What does it cost to align the spins of Au³⁵⁺?

Au³⁵⁺ (ruthenium-like gold) has 44 electrons and a fixed nucleus, with H = Σᵢ(−½∇ᵢ² − 79/rᵢ) + W (continuum, nonrelativistic, atomic units), where W sums 1/rᵢⱼ over 946 pairs. Bound the lowest energy E(S) at total spin S = 0, 3, 7, 10, 13, 16, 17, 21 and 22, and compare it with the ground state's, E₀.

Bounds, including those on the percentage cost of full polarization, are rounded outwards (lower ones down, upper ones up). Gaps and percentages come from the printed numbers.

The Hartree–Fock determinant [Kr] 4d⁸ ³F gives E₀ ≤ −17184. A multiplet of spin S or more has a component with 22 + S electrons up and 22 − S down, which fill levels separately. Without W, shell n holds n² of each at −3120.5/n²:

S | up, by shell | down, by shell | Σ 1/(2n²) | E(S) ≥
0 | 1 + 4 + 9 + 8 | 1 + 4 + 9 + 8 | 7/2 | −21844
3 | 1 + 4 + 9 + 11 | 1 + 4 + 9 + 5 | 7/2 | −21844
7 | 1 + 4 + 9 + 15 | 1 + 4 + 9 + 1 | 7/2 | −21844
10 | 1 + 4 + 9 + 16 + 2 | 1 + 4 + 7 | 1543/450 | −21400
13 | 1 + 4 + 9 + 16 + 5 | 1 + 4 + 4 | 299/90 | −20734
16 | 1 + 4 + 9 + 16 + 8 | 1 + 4 + 1 | 1447/450 | −20069
17 | 1 + 4 + 9 + 16 + 9 | 1 + 4 | 159/50 | −19847
21 | 1 + 4 + 9 + 16 + 13 | 1 | 69/25 | −17226
22 | 1 + 4 + 9 + 16 + 14 | 0 | 57/25 | −14230

This already excludes S = 22 for the ground state. Smearing the 44 electrons to Gaussians of width s lowers their repulsion, and their difference from a screening charge (charges q shaped like exp(−r²/a²)) has a positive Coulomb energy. Dropping that square gives Onsager's inequality W ≥ Σᵢu(rᵢ) − D, with u(r) = maxₛ[Σq erf(r/√(a² + s²))/r − 1/(√(2π)s)] and D = ΣΣqq′/√(π(a² + a′²)). That leaves independent electrons, whose lowest levels we add up. In −½∇² − 79/r + u with no condition on the spin, (q, a) = (1.6, 0.018), (5.6, 0.051), (16.1, 0.13), (20.6, 0.34) gives D ≤ 4248.34 and, per electron, the lower bounds 1s² −2765.12, 2s² −511.56, 2p⁶ −495.51, 3s² −162.01, 3p⁶ −154.32, 3d¹⁰ −139.68, 4s² −70.48, 4p⁶ −67.03, 4d⁸ −60.68, so E₀ ≥ −13201.74 − 4248.34 ≥ −17451.

Refitting the screening for each S, and taking a determinant of that spin, brackets each excitation energy:

S | determinant | E(S) ≤ | E(S) ≥ | E(S) − E₀
0 | [Kr] 4d⁸ | −17183 | −17451 | 0 to 268
3 | [Kr] 4d⁶ 4f² | −17168 | −17434 | 0 to 283
7 | [Ar] 3d¹⁰ 4s² 4p³ 4d⁵ 4f⁶ | −17120 | −17383 | 0 to 331
10 | [Ar] 3d⁸ 4s 4p³ 4d⁵ 4f⁷ 5s 5p | −16908 | −17159 | 25 to 543
13 | [Ar] 3d⁵ 4s 4p³ 4d⁵ 4f⁷ 5s 5p³ 5d | −16593 | −16828 | 356 to 858
16 | [Ne] 3s² 3p³ 3d⁵ 4s 4p³ 4d⁵ 4f⁷ 5s 5p³ 5d⁴ | −16217 | −16432 | 752 to 1234
17 | [Ne] 3s 3p³ 3d⁵ 4s 4p³ 4d⁵ 4f⁷ 5s 5p³ 5d⁵ | −16081 | −16290 | 894 to 1370
21 | 1s² 2s 2p³ 3s 3p³ 3d⁵ 4s 4p³ 4d⁵ 4f⁷ 5s 5p³ 5d⁵ 5f⁴ | −14080 | −14237 | 2947 to 3371
22 | 1s 2s 2p³ 3s 3p³ 3d⁵ 4s 4p³ 4d⁵ 4f⁷ 5s 5p³ 5d⁵ 5f⁵ | −11275 | −11402 | 5782 to 6176

Here are the certificates for four of these rows. For S = 7, (q, a) = (1.6, 0.018), (6.1, 0.053), (16.4, 0.14), (19.7, 0.33) and D ≤ 4263.32 (the unrounded sum of self-energies near 56.7, 280, 766, 469 and cross terms near 197, 210, 108, 754, 406, 1017). For S = 10, (q, a) = (1.8, 0.019), (6.5, 0.056), (16.4, 0.15), (19, 0.36) and D ≤ 4070.30 (the unrounded sum of self-energies near 68.0, 301, 715, 400 and cross terms near 223, 220, 107, 751, 382, 902). For S = 17, (q, a) = (2.2, 0.021), (8.9, 0.068), (15.7, 0.21), (16.9, 0.5) and D ≤ 3434.45 (the unrounded sum of self-energies near 91.9, 465, 468, 228 and cross terms near 310, 185, 83.8, 714, 336, 552). For S = 22, (q, a) = (1.8, 0.03), (5.7, 0.084), (15.7, 0.21), (20.7, 0.51) and D ≤ 2732.18 (the unrounded sum of self-energies near 43.1, 154, 468, 335 and cross terms near 130, 150, 82.3, 446, 258, 665). Lower bounds on the filled levels:

subshell | S = 7 | S = 10 | S = 17 | S = 22
1s | 1↑ 1↓ −2767.12 | 1↑ 1↓ −2775.12 | 1↑ 1↓ −2804.27 | 1↑ −2887.02
2s | 1↑ 1↓ −511.86 | 1↑ 1↓ −519.08 | 1↑ 1↓ −543.92 | 1↑ −585.04
2p | 3↑ 3↓ −496.10 | 3↑ 3↓ −503.58 | 3↑ 3↓ −529.29 | 3↑ −576.83
3s | 1↑ 1↓ −161.05 | 1↑ 1↓ −165.46 | 1↑ −181.67 | 1↑ −197.70
3p | 3↑ 3↓ −153.41 | 3↑ 3↓ −158.03 | 3↑ −175.03 | 3↑ −192.84
3d | 5↑ 5↓ −138.87 | 5↑ 3↓ −144.10 | 5↑ −162.99 | 5↑ −183.26
4s | 1↑ 1↓ −70.07 | 1↑ −71.97 | 1↑ −79.37 | 1↑ −85.32
4p | 3↑ −66.62 | 3↑ −68.56 | 3↑ −76.19 | 3↑ −82.64
4d | 5↑ −60.24 | 5↑ −62.31 | 5↑ −70.47 | 5↑ −77.42
4f | 6↑ −51.98 | 7↑ −54.21 | 7↑ −63.36 | 7↑ −70.04
5s | empty | 1↑ −39.79 | 1↑ −42.71 | 1↑ −44.84
5p | empty | 1↑ −38.16 | 3↑ −41.13 | 3↑ −43.42
5d | empty | empty | 5↑ −38.31 | 5↑ −40.70
5f | empty | empty | empty | 5↑ −36.98

So E(7) ≥ −13118.90 − 4263.32 ≥ −17383, E(10) ≥ −13088.40 − 4070.30 ≥ −17159, E(17) ≥ −12855.29 − 3434.45 ≥ −16290 and E(22) ≥ −8669.19 − 2732.18 ≥ −11402. As −17159 > −17184, every ground state of Au³⁵⁺ has S ≤ 9. S = 7 is not excluded: its determinant is 64 above the best one, but its gap is 263. Between neighbouring rows the bounds prove E(10) < E(13), E(13) < E(16), E(17) < E(21) and E(21) < E(22).

Each gap, split by evaluating the steps in the determinant, against its exchange energy X (uncertified):

S | gap | smearing loss | dropped square | the rest | X | gap/X
0 | 268 | 117 | 147 | 4 | 282 | 0.95
3 | 266 | 117 | 147 | 2 | 283 | 0.94
7 | 263 | 114 | 145 | 4 | 287 | 0.92
10 | 251 | 109 | 139 | 3 | 281 | 0.89
13 | 235 | 101 | 131 | 3 | 272 | 0.86
16 | 215 | 92 | 122 | 1 | 267 | 0.81
17 | 209 | 89 | 118 | 2 | 267 | 0.78
21 | 157 | 64 | 90 | 3 | 244 | 0.64
22 | 127 | 47 | 78 | 2 | 225 | 0.56

From S = 0 to 22 the antiparallel pairs, which no Fermi hole keeps apart, go from 484 to 0, and the smearing loss from 41% to 21% of X. Full polarization costs between 33.6% and 35.4% of the total binding energy.